A donor in a prolate valley and a magnetic field

The masses along x, y and z are 1, 1 and 5. In effective atomic units H = ½(p_x + A_x)² + ½(p_y + A_y)² + 0.1p_z² − 1/r, with A = 0.25(−y, x, 0) for a field B = 0.5. Enclose E, the lowest level with L_z = m = 0 and odd parity under z → −z, in the 3D continuum.

Bounds are rounded outwards (lower ones down, upper ones up). Gaps and percentages come from the printed numbers.

Without the attraction the spectrum starts at E₀ = 0.25, the lowest Landau level.

Lowering every inverse mass to 0.2 and dropping the harmonic term leaves a Coulomb level with n = 2, so E ≥ −1/(2·0.2·2²) ≥ −0.6250. The kinetic energy contains 0.1(p_x² + p_y² + p_z²) and 0.4(p_x² + p_y²). Each can take part of the charge, as a Coulomb problem in 3 and 2 dimensions with n ≥ 2 and 1/2. Shares in the ratio 0.8 : 0.2 give E ≥ −1/2 ≥ −0.5000. From above, the trial function r e^(−λr) with nℓ = 2p has ⟨H⟩ = 0.26λ² − 0.5λ + 0.09375/λ², and λ = 1.2 gives E ≤ −0.1604.

To prove E ≥ ε, show that H − ε has no negative eigenvalue. For a share t of the kinetic energy, write H − ε = [t(p² + λ²)/2 − 1/r] + W. The bracket is diagonal in the Sturmians, which are Coulomb functions with the common exponent λ and ⟨1/r⟩ = 1. Its entries are tλn − 1, with n = radial nodes + ℓ + 1, so only the first few are negative. W is a sum of squares ‖Xψ‖². Projecting each Xψ on a few Sturmians can only lower it, and leaves a finite matrix (Bazley–Fox).

Take t = 0.2, λ = 2.1 and ε = −0.2411, so that W = 0.4|p_x − ip_y − 0.25i(x − iy)|² + 0.00625(x² + y²) + 0.0001 in this sector, where |X|² means X†X. Drop the last term, which is positive. Let c₁ to c₈ be ψ's coefficients on (nℓ) = 2p, 3p, 4p, 4f, 5p, 5f, 6p, 6f. The bracket is nonnegative on all others, and on these it gives
  −0.16c₁² + 0.26c₂² + 0.68c₃² + 0.68c₄² + 1.1c₅² + 1.1c₆² + 1.52c₇² + 1.52c₈².
Projected on n ≤ 4, the term in |p_x − ip_y − 0.25i(x − iy)|² adds
  0.4657(c₁ + 0.6677c₂ − 0.3369c₃ + 1.250c₄ − 0.3297c₅ + 0.5287c₆ + 0.03457c₇ − 0.05543c₈)²
  + 0.2915(c₂ + 0.6621c₃ − 0.4214c₄ − 1.042c₅ + 1.722c₆ + 0.09594c₇ − 0.1538c₈)².
The term in x² + y² adds
  0.004049(c₁ − (3/2)c₂ + (3√10/10)c₃ − (2√10/5)c₄ − (√5/10)c₅ + (√5/5)c₆)²
  + 0.007086(c₂ − (3√10/5)c₃ + (8√10/35)c₄ + (3√5/5)c₅ − (22√5/35)c₆ − (2√35/35)c₇ + (6√10/35)c₈)².
The sum has the diagonal 0.310, 0.775, 0.890, 1.47, 1.48, 2.11, 1.52, 1.53. Eliminating c₈ down to c₁ gives the pivots 1.53, 1.52, 2.10, 1.30, 1.47, 0.785, 0.498, 0.021. With no negative pivots, E ≥ −0.2411.

Now every square is projected on n ≤ N + 1 and ℓ ≤ max ℓ + 1. The upper bound is Rayleigh–Ritz's on n ≤ N, with its own λ, and both are checked in interval arithmetic.
N | max ℓ | functions | λ | t | lower | upper | gap/binding | seconds, given λ
2 | 1 | 1 | 2.1 | 0.197 | −0.235 | −0.160 | 0.16 | 0.06
3 | 2 | 2 | 2 | 0.19 | −0.231 | −0.163 | 0.15 | 0.05
4 | 3 | 4 | 2.6 | 0.127 | −0.2111 | −0.2011 | 0.022 | 0.06
6 | 5 | 9 | 3 | 0.096 | −0.20809 | −0.2064 | 0.0037 | 0.09
8 | 7 | 16 | 3 | 0.096 | −0.20774 | −0.20751 | 5.0e-4 | 0.08
11 | 10 | 30 | 4 | 0.055 | −0.207644 | −0.207620 | 5.2e-5 | 0.09
15 | 14 | 56 | 5 | 0.035 | −0.20763356 | −0.20763228 | 2.8e-6 | 0.1
21 | 18 | 108 | 6 | 0.025 | −0.207632674 | −0.207632614 | 1.3e-7 | 0.09
The binding energy obeys 0.457632614 ≤ E₀ − E ≤ 0.457632674, and relative gaps use its lower end. The earlier lower bounds fall short of the best upper one by 91% (heaviest mass), 64% (split charge) and 7.3% (the worked projection).

At N = 11 and ε = −0.207644, W = 0.4725|p_x − ip_y − 0.25i(x − iy)|² + 0.00171875(x² + y²) + 0.0725p_z² + 0.003894. Without the term in |p_x − ip_y − 0.25i(x − iy)|², the bound is −0.75; without x² + y², the bound is −0.2115; without p_z², the bound is −0.45.

Keeping only the lowest angular momenta, at N = 11 and the same λ, with t searched afresh:
max ℓ | its weight in ψ at N = 21 (uncertified) | lower | upper
1 | 0.9190 | −0.255 | −0.164
3 | 0.0753 | −0.2109 | −0.2015
5 | 0.0053 | −0.20791 | −0.20696
7 | 3.8e-4 | −0.207665 | −0.207562

The best Ritz function's moments (uncertified), with the first trial's in brackets, are ⟨1/r⟩ ≈ 0.691 (0.600), ⟨x² + y²⟩ ≈ 2.20 (2.08), ⟨z²⟩ ≈ 1.50 (3.13), ⟨p_x² + p_y²⟩ ≈ 0.493 (0.576) and ⟨p_z²⟩ ≈ 1.68 (0.864).

Other levels, bounded the same way:
sector | level | lower | upper | level − E ≥ | ≤
m = 0, even in z | 1 | −0.75831 | −0.75830 | −0.55068 | −0.55066
m = −1, even in z | 1 | −0.17157 | −0.17155 | 0.03606 | 0.03609
m = −1, odd in z | 1 | −0.03715 | −0.03714 | 0.17048 | 0.17050

Varying B:
B | E₀ | binding at least | at most
0.15 | 0.075 | 0.35799 | 0.35800
0.35 | 0.175 | 0.42080 | 0.42085
0.5 | 0.25 | 0.45763 | 0.45764
0.7 | 0.35 | 0.49837 | 0.49840